Two fermions and an impurity in a one-dimensional trap

Two identical fermions A of mass 3 and an atom B of mass 1 move on a continuous line, each in a harmonic trap with ħ = ω = 1. Pairs repel by gδ(x − x′), with g(AB) = 3. E is the lowest level of even parity of the internal motion, without the centre of mass's ½.

Bounds are rounded outwards (lower ones down, upper ones up). Gaps come from the printed numbers.

In mass-scaled coordinates this is a plane oscillator, where a pair of reduced mass μ makes a δ line of strength γ = g√μ: 3√(3/4) = 2.5981 for AB. Each ordering fills a wedge of angle φ, with cos²φ = (3/2) × (3/4)/3² = 1/8 (69.295°) for AAB and cos²φ = (3/4) × (3/4)/1² = 9/16 (41.410°) for ABA. Free levels are 3, 5, 5, 7, 7, 7, 9, 9, …, and hard cores on all three pairs give 1 + 180°/69.295° in AAB, so 3 ≤ E ≤ 3.598.

In the free state with (1, 1) quanta along and across AA, √π V = 2 × 2.5981 × 21/64 ≈ 1.705, so first order estimates 3 + 1.705/√π = 3.962, beyond even the hard-core value.

Weinstein weakens each line by letting it act on only n Hermite modes. With G their free resolvent, each negative eigenvalue of 1/γ + G(ε) is a level lifted above ε. Take ε = 3.17 and the mode exp(−x²/2), which leaves 2.67 for the motion across. On one line G = Γ(−1.085)/2Γ(−0.585) = −1.5690. Between lines √π G = Σⱼ C(2j, j) 4⁻ʲ cos²ʲφ/(2j + 1 − ε):
AB and the other AB: −1/2.17 − (9/32)/0.17 + (243/2048)/1.83 + 0.0556/3.83 + 0.0274/5.83 + …, so the whole series gives G = −1.1442.
On the normalized difference of the AB modes, 1/γ + G = 0.3849 − 1.5690 + 1.1442 ≈ −0.040. Of one free level under 3.17, none can stay, so E ≥ 3.17. At 3.22, 0.128 lifts zero of one, too few.

Rayleigh–Ritz with polynomials in each wedge's polar coordinates gives upper bounds. Gaps are relative to the shift from 3, about 0.386.
n | trial functions | lower | upper | gap | time
1 | hard cores | 3.17 | 3.60 | 111% | 50 ms
2 | 10 | 3.385 | 3.407 | 5.7% | 60 ms
4 | 36 | 3.385970 | 3.386033 | 0.016% | 70 ms
8 | 78 | 3.3860065 | 3.3860097 | 0.00083% | 90 ms
16 | 170 | 3.38600911 | 3.38600938 | 7.0×10⁻⁵% | 0.11 s
So 3.38600911 ≤ E ≤ 3.38600938.

The same methods enclose the other low levels of this symmetry.
level | free | bounds (lower at n = 8) | all cores hard
second | 5 | [5.357067, 5.357080] | 3 + 180°/69.295° ≈ 5.598 in AAB
third | 5 | [5.822647, 5.822648] | 1 + 360°/69.295° ≈ 6.195 in AAB
fourth | 7 | [7.335026, 7.335063] | 5 + 180°/69.295° ≈ 7.598 in AAB
fifth | 7 | [7.747068, 7.747070] | 3 + 360°/69.295° ≈ 8.195 in AAB
sixth | 7 | [7.958401, 7.958409] | 1 + 540°/69.295° ≈ 8.793 in AAB

Scaling all couplings:
g(AB) | lower at n = 16 | upper
0.3 | 3.0846967 | 3.0846968
1.5 | 3.2795873 | 3.2795875
6 | 3.4721631 | 3.4721639
30 | 3.5684573 | 3.5684590